Barta bounds for the 6fσ level of NeN¹⁶⁺ at R = 0.8

An electron in ℝ³ has H = −½Δ − 10/r_A − 7/r_B in atomic units, with A and B fixed 0.8 apart. With ξ = (r_A+r_B)/0.8 and η = (r_B−r_A)/0.8, 6fσ is f(ξ)g(η), where f has 2 nodes and g has 3 nodes. We enclose its energy E without any integral.

Bounds are rounded outwards (lower ones down, upper ones up). Gaps come from the printed bounds.

For E = −(25/8)p², 2r_Ar_B(H−E) acts on fg as the sum of
X = −(ξ²−1)∂² − 2ξ∂ + p²(ξ²−1) − 13.6ξ and Y = −(1−η²)∂² + 2η∂ + p²(1−η²) − 2.4η.
X's third eigenvalue α and Y's fourth β grow with p and cancel at 6fσ, so α + β ≥ 0 at some p proves E ≥ −(25/8)p². Barta's inequality, applied between the nodes, keeps them within the ranges of Xf/f and Yg/g for trial functions with the right numbers of nodes. These ratios have poles unless Xf and Yg vanish at the nodes.

From below, take p = 1.217, t = (ξ−1)/(ξ+1) in [0,1), and f = (ξ+1)^(4.588) e^(−1.217ξ)h(t). Then Xf/f has the term (2.434×5.588 − 13.6)ξ ≥ 0.001192, and the rest is −15.7552 − 21.0497t − [t(1−t)²h″ + (1 + 2.308t − 8.176t²)h′]/h. Put h = (t−0.3569)(t−0.6294)exp(∫v dt) with v ≈ 1.2058 − 0.5211t, which makes Xf vanish at 0.3569 and 0.6294. That makes the rest
−12.5702 − 2.0506t + 6.2195t² − 5.8934t³ + 1.7996t⁴ − 0.2715t⁵,
whose turning and end values are −12.5702 at t = 0, −12.7799 at 0.24, −12.5906 at 0.74 and −12.7667 at 1. Adding the ξ term's 0.001192, α ≥ −12.779.
Put g = (η+0.742)(η−0.101)(η−0.817)exp(∫v dη) with v = ℓ + (η+0.742)(η−0.101)(η−0.817)(−0.002), where ℓ ≈ 0.2968 + 0.1560η − 0.0078η² has the least degree that makes Yg vanish at −0.742, 0.101 and 0.817. Then Yg/g = 1.4811 − 2.4η − 1.4811η² − (1−η²)(0.2452 + 0.0783η + 0.0143η² − 0.0035η³ − 0.0006η⁴ + (3×10⁻⁵)η⁵ + (4×10⁻⁶)η⁶) + 2η(0.2967 + 0.1572η − 0.0075η² − 0.002η³) − (−11.5499 − 1.8619η − 0.9475η² + 0.0457η³ + 0.012η⁴), the last bracket coming from differentiating the factor (η+0.742)(η−0.101)(η−0.817). That is
12.7859 − 0.0230η + 0.0117η² + 0.0212η³ − 0.0012η⁴ − 0.0036η⁵ − 0.0006η⁶ + (3×10⁻⁵)η⁷ + (4×10⁻⁶)η⁸,
whose turning and end values are 12.8012 at η = −1, 12.8017 at −0.88, 12.7797 at 0.46 and 12.7904 at 1. So β ≥ 12.779, α + β ≥ 0, and E ≥ −(25/8)(1.217)² ≥ −4.629. Here and below, coefficients are shown rounded, but each step and value uses the exact ones.

From above, take p = 1.208, and f = (ξ+1)^(4.629) e^(−1.208ξ)h(t). Then Xf/f has the term (2.416×5.629 − 13.6)ξ ≤ −0.000336, and the rest is −15.8127 − 21.4276t − [t(1−t)²h″ + (1 + 2.426t − 8.258t²)h′]/h. Put h = (t−0.365)(t−0.6337)exp(∫v dt) with v ≈ 1.3189 − 0.7267t, which makes Xf vanish at 0.365 and 0.6337. That makes the rest
−12.8138 − 1.6994t + 6.9596t² − 8.4693t³ + 2.9732t⁴ − 0.5281t⁵,
whose turning and end values are −12.8138 at t = 0, −12.9408 at 0.17, −12.8068 at 0.55 and −13.5778 at 1. Adding the ξ term's −0.000336, α ≤ −12.807.
Put g = (η+0.742)(η−0.101)(η−0.817)exp(∫v dη) with v = ℓ + (η+0.742)(η−0.101)(η−0.817)(−0.002), where ℓ ≈ 0.2968 + 0.1560η − 0.0078η² has the least degree that makes Yg vanish at −0.742, 0.101 and 0.817. Then Yg/g = 1.4593 − 2.4η − 1.4593η² − (1−η²)(0.2452 + 0.0783η + 0.0143η² − 0.0035η³ − 0.0006η⁴ + (3×10⁻⁵)η⁵ + (4×10⁻⁶)η⁶) + 2η(0.2967 + 0.1572η − 0.0075η² − 0.002η³) − (−11.5499 − 1.8619η − 0.9475η² + 0.0457η³ + 0.012η⁴)
= 12.7640 − 0.0230η + 0.0335η² + 0.0212η³ − 0.0012η⁴ − 0.0036η⁵ − 0.0006η⁶ + (3×10⁻⁵)η⁷ + (4×10⁻⁶)η⁸,
whose turning and end values are 12.8012 at η = −1, 12.7607 at 0.27 and 12.7904 at 1. So β ≤ 12.802, α + β ≤ −0.005, and E ≤ −(25/8)(1.208)² ≤ −4.560.

At p = 1.217, α's floor −12.779 becomes −13.60 with the node 0.3569 at 0.3469, −16.06 with the node 0.3569 at 0.3669, −23.07 with the node 0.6294 at 0.6194 and −14.67 with the node 0.6294 at 0.6394. At p = 1.217, β's floor 12.779 becomes 10.83 with the node −0.742 at −0.792, 10.03 with the node −0.742 at −0.692, 11.21 with the node 0.101 at 0.051, 11.19 with the node 0.101 at 0.151, 8.07 with the node 0.817 at 0.767, 8.91 with the node 0.817 at 0.867 and 12.779 without the coefficient −0.002. Without (ξ+1)^(4.588), Xf/f would fall like −11.166ξ and give no bound.

Tuning p, the nodes and the polynomials in the two exponents, of the listed degrees in t and η, gives these bounds on E. It starts from a fit to the finite-difference results below. The slack is how far the floors lie under α and β at the true p.
degrees | lower | upper | gap/(−E) | slack under α, β | time
2, 3 | −4.625 | −4.568 | 1.2% | 0.1, 0.002 | 0.1 s
2, 4 | −4.624 | −4.569 | 1.2% | 0.1, 0.0002 | 0.1 s
3, 5 | −4.597 | −4.586 | 0.24% | 0.008, 6×10⁻⁶ | 0.1 s
3, 6 | −4.597 | −4.586 | 0.24% | 0.008, 3×10⁻⁶ | 0.1 s
4, 7 | −4.5951 | −4.5935 | 0.035% | 0.003, <10⁻⁶ | 0.1 s
5, 9 | −4.59435 | −4.59405 | 0.0065% | 0.0003, <10⁻⁶ | 0.2 s
6, 11 | −4.594280 | −4.594230 | 0.0011% | 0.0001, <10⁻⁶ | 0.2 s

Finite differences, uncertified, give E ≈ −4.59425 and α = −β ≈ −12.79, with f vanishing at t ≈ 0.360 and 0.631 and g vanishing at η ≈ −0.742, 0.101 and 0.817.